The order of the low levels of Li₂H₂⁶⁺ (trans chain, R = 1.25 bohr)

Two electrons move in the continuum around fixed nuclei: H(1), Li(1), Li(2) and H(2) form a chain with bonds R, bond angles of 120° and a dihedral angle of 180°, where R = 1.25. In atomic units Ĥ = h₁ + h₂ + 1/r₁₂, with h = −∇²/2 − 1/r_H(1) − 3/r_Li(1) − 3/r_Li(2) − 1/r_H(2). Energies omit the nuclear repulsion, 2·3/1.25 + 9/1.25 + 2·3/2.165 + 1/3.307 ≈ 15.074. The point group is C2h, with H(1) at (1.25, 1.08, 0), Li(1) at (0.63, 0, 0), Li(2) at (−0.63, 0, 0) and H(2) at (−1.25, −1.08, 0). Levels are numbered 1¹Ag, 2¹Ag, … in each sector. How much of their order can be proved?

Bounds are rounded outwards (lower ones down, upper ones up). Gaps come from the printed numbers.

The states of h below −1.98 are counted by the eigenvalues above 1 of its Birman–Schwinger kernel. Expanding that in 1540 Sturmians, with a bound on the rest, shows that eigenvalue number 19 is at most 0.985, so there are only 18: 7×ag + 6×bu + 3×au + 2×bg. Gaussian orbitals |i⟩ approximate those, and 3×ag + 2×bu + bg + au more allow for correlation. Bounds on their residuals prove h ≥ Σ eᵢ|i⟩⟨i| − 1.98(1 − P), where P projects on all 25. These are the main ones used below, with their radius about the centre of charge, their mean inverse distance from each kind of centre (which shows where they sit) and their e:

orbital | √⟨r²⟩ | ⟨1/r_H(1)⟩ | ⟨1/r_Li(1)⟩ | e
1ag | 0.755 | 0.63 | 1.90 | −8.634
1bu | 0.862 | 0.64 | 2.02 | −7.577
2bu | 1.31 | 0.73 | 0.89 | −4.562
1au | 1.24 | 0.55 | 0.91 | −4.325
2ag | 1.7 | 0.90 | 0.78 | −4.096
3ag | 1.4 | 0.58 | 1.02 | −3.661
3bu | 1.8 | 0.70 | 0.78 | −3.462
4ag | 1.7 | 0.56 | 0.74 | −3.321
1bg | 1.7 | 0.56 | 0.75 | −3.156

Without repulsion a configuration has its bare energy, the sum of its e. A state with an electron outside P is only known to lie above −8.634 − 1.98 = −10.614, a ceiling on every bound from these orbitals. Bazley's projection restores part of the repulsion: by Cauchy–Schwarz, 1/r₁₂ is at least the operator that is (Q r₁₂ Q)⁻¹ on a set Q of configurations and 0 elsewhere, so that replacement lowers every level. Here Q holds all 625 products, and the true Ĥ in the same space gives upper bounds (11 s). Each gap is relative to the level's distance below the one-electron ion at −8.627.

level | leading configuration (uncertified) | its bare energy | lower | upper | gap
1¹Ag | (1ag)² 94% | −8.634 − 8.634 = −17.268 | −16.082 | −16.011 | 0.96%
1³Bu | 1ag 1bu over 99% | −8.634 − 7.577 = −16.211 | −15.420 | −15.392 | 0.41%
1¹Bu | 1ag 1bu 97% | −8.634 − 7.577 = −16.211 | −14.590 | −14.383 | 3.6%
2¹Ag | (1bu)² 92% | −7.577 − 7.577 = −15.154 | −13.884 | −13.722 | 3.2%
2³Bu | 1ag 2bu 98% | −8.634 − 4.562 = −13.196 | −12.452 | −12.426 | 0.68%
2¹Bu | 1ag 2bu 95% | −8.634 − 4.562 = −13.196 | −12.358 | −12.303 | 1.5%
1³Au | 1ag 1au 98% | −8.634 − 4.325 = −12.959 | −12.188 | −12.160 | 0.79%
1³Ag | 1ag 2ag 96% | −8.634 − 4.096 = −12.730 | −12.097 | −12.072 | 0.73%
1¹Au | 1ag 1au 97% | −8.634 − 4.325 = −12.959 | −12.084 | −12.028 | 1.6%
3¹Ag | 1ag 2ag 91% | −8.634 − 4.096 = −12.730 | −12.042 | −11.999 | 1.3%
2³Ag | 1ag 3ag 95% | −8.634 − 3.661 = −12.295 | −11.548 | −11.502 | 1.6%
3³Bu | 1ag 3bu 95% | −8.634 − 3.462 = −12.096 | −11.504 | −11.470 | 1.2%
3¹Bu | 1ag 3bu 87% | −8.634 − 3.462 = −12.096 | −11.470 | −11.416 | 1.9%
4¹Ag | 1bu 2bu 52% | −7.577 − 4.562 = −12.139 | −11.468 | −11.377 | 3.3%
3³Ag | 1bu 2bu 67% | −7.577 − 4.562 = −12.139 | −11.423 | −11.394 | 1.0%
5¹Ag | 1ag 3ag 84% | −8.634 − 3.661 = −12.295 | −11.417 | −11.365 | 1.9%
4³Ag | 1ag 4ag 67% | −8.634 − 3.321 = −11.955 | −11.286 | −11.241 | 1.7%
1¹Bg | 1ag 1bg 53% | −8.634 − 3.156 = −11.790 | −11.266 | −11.239 | 1.0%

The same calculation puts every other level at −11.233 or above, so exactly 10·1 + 8·3 = 34 states lie lower, counting each level's spin and spatial degeneracy. The proved order is 1¹Ag < 1³Bu < 1¹Bu < 2¹Ag < 2³Bu < 2¹Bu < 1³Au < {1³Ag, 1¹Au, 3¹Ag} < {2³Ag, 3³Bu, 3¹Bu, 4¹Ag, 3³Ag, 5¹Ag} < {4³Ag, 1¹Bg}, with chains of overlapping enclosures in braces. Within braces, 1³Ag lies below 3¹Ag; 2³Ag lies below 3¹Bu, 4¹Ag, 3³Ag and 5¹Ag; 3³Bu lies below 4¹Ag, 3³Ag and 5¹Ag. Repulsion puts 3³Bu below 5¹Ag, although 1ag 3bu starts 0.199 above 1ag 3ag.

Separate Temple–Lehmann bounds with correlated Gaussians narrow 1¹Ag to [−16.0161136, −16.0160901], 1³Bu to [−15.3931837, −15.3931720] and 1¹Bu to [−14.4017903, −14.4017462].

Where one configuration makes up at least half of both a triplet and a singlet of the same symmetry, the best of these enclosures test Hund's rule. The means are those of the pure configuration in each spin:

configuration | levels | ⟨r₁₂⟩ | ⟨1/r₁₂⟩ | singlet − triplet | lower level
1ag 1bu | 1³Bu, 1¹Bu | 1.36, 0.701 | 0.815, 1.94 | [0.9913817, 0.9914375] | triplet
1ag 2bu | 2³Bu, 2¹Bu | 1.47, 1.34 | 0.794, 0.963 | [0.068, 0.149] | triplet
1ag 1au | 1³Au, 1¹Au | 1.42, 1.28 | 0.822, 0.999 | [0.076, 0.160] | triplet
1ag 2ag | 1³Ag, 3¹Ag | 1.71, 1.67 | 0.686, 0.812 | [0.030, 0.098] | triplet
1ag 3ag | 2³Ag, 5¹Ag | 1.45, 1.42 | 0.816, 0.982 | [0.085, 0.183] | triplet
1ag 3bu | 3³Bu, 3¹Bu | 1.86, 1.84 | 0.644, 0.745 | [0.000, 0.088] | undecided
1bu 2bu | 3³Ag, 4¹Ag | 1.47, 1.45 | 0.799, 0.892 | [−0.074, 0.046] | undecided